A strict-correlation bound on the ground state of three electrons hopping on 6 sites in a row

A finite lattice model has three spin-polarized electrons, at most one per site. The sites are at A 0, B 1, C 2, D 3, E 4, F 5. The Coulomb pair energy 100/r is rounded to w = 100, 50, 33, 25, 20 at distances r = 1, 2, 3, 4, 5. With n_i counting the particles on site i, the Hamiltonian is Ĥ = T + W, where W is the total repulsion and T hops with amplitude −t = −30 along the bonds AB, BC, CD, DE, EF. E₀ is its lowest eigenvalue.

Bounds are rounded outwards (lower ones down, upper ones up). Gaps come from the printed numbers.

The pair energies are
    B   C   D   E   F
A 100  50  33  25  20
B     100  50  33  25
C         100  50  33
D             100  50
E                 100

Upper bounds. Without hopping, a best configuration (list of occupied sites) is ACF, with repulsion 50 + 20 + 33 = 103, so E₀ ≤ 103. A trial vector from diagonalizing 20 states gives E₀ ≤ 29.22, with ⟨n⟩ = A 0.76, B 0.28, C 0.46, D 0.46, E 0.28, F 0.76. Gaps are relative to the 73.78 that hopping gains.

Lower bounds. For any potential u, Ĥ = (T + Σ u_i n_i) + (W − Σ u_i n_i). The first part describes free fermions, and is at least the sum of its lowest filled levels, which are rounded down here. The second is classical, and is at least its minimum over the 20 configurations.
1. Take u = 0. The filled levels sum to −54.06 − 37.41 − 13.36 = −104.83. The classical minimum is 103, at ACF (tied with ADF). So E₀ ≥ −1.83 (gap 42%).
2. Take the mean field of the trial occupations, Σ_{j≠i} w_ij ⟨n_j⟩, rounded and shifted: u = (0, 85, 63, 63, 85, 0). The filled levels sum to −11.75 − 10.39 + 23.88 = 1.74. The classical minimum is 183 − 233 = −50, at BCE (tied with BDE). So E₀ ≥ −48.26 (gap 105%).
3. Maximize over u, which is Kohn–Sham theory with the strictly correlated functional, and round: u = (0, 22, 3, 3, 22, 0). The filled levels sum to −45.74 − 26.74 − 10.40 = −82.88. The classical minimum is 125 − 25 = 100, at ACE (tied with ACF, ADF and BDF). So E₀ ≥ 17.12 (gap 16%).

Before u is rounded, mixtures of the free ground states and of the classical minima share one density, A 0.64, B 0.36, C 0.50, D 0.50, E 0.36, F 0.64 (uncertified). The determinant of the filled levels is itself a trial state, with energy at most 36.2. The gap of 12.10 has two sources: the trial vector lies 3.87 above step 3's sum of levels and 8.23 above its classical minimum. Eight of the vector's likeliest configurations are
configuration | repulsion W | Σu | W − Σu above its minimum | probability
ACF | 50 + 20 + 33 = 103 | 3 | 0 | 0.256
ADF | 33 + 20 + 50 = 103 | 3 | 0 | 0.256
ACE | 50 + 25 + 50 = 125 | 25 | 0 | 0.117
BDF | 50 + 25 + 50 = 125 | 25 | 0 | 0.117
ADE | 33 + 25 + 100 = 158 | 25 | 33 | 0.054
BCF | 100 + 25 + 33 = 158 | 25 | 33 | 0.054
ABF | 100 + 20 + 25 = 145 | 22 | 23 | 0.027
AEF | 25 + 20 + 100 = 145 | 22 | 23 | 0.027

Changing the hopping, with u optimized anew and each gap relative to that hopping's gain:
t | E₀ ≥, with u = 0 | E₀ ≥, best u | E₀ ≤ | gap
2 | 96.0 | 100.460 | 100.662 | 8.6%
5 | 85.5 | 94.79 | 96.00 | 17%
20 | 33.1 | 50.64 | 59.43 | 20%
30 | −1.9 | 17.12 | 29.22 | 16%
50 | −71.7 | −51.54 | −35.73 | 11%
200 | −595.8 | −574.26 | −552.54 | 3.3%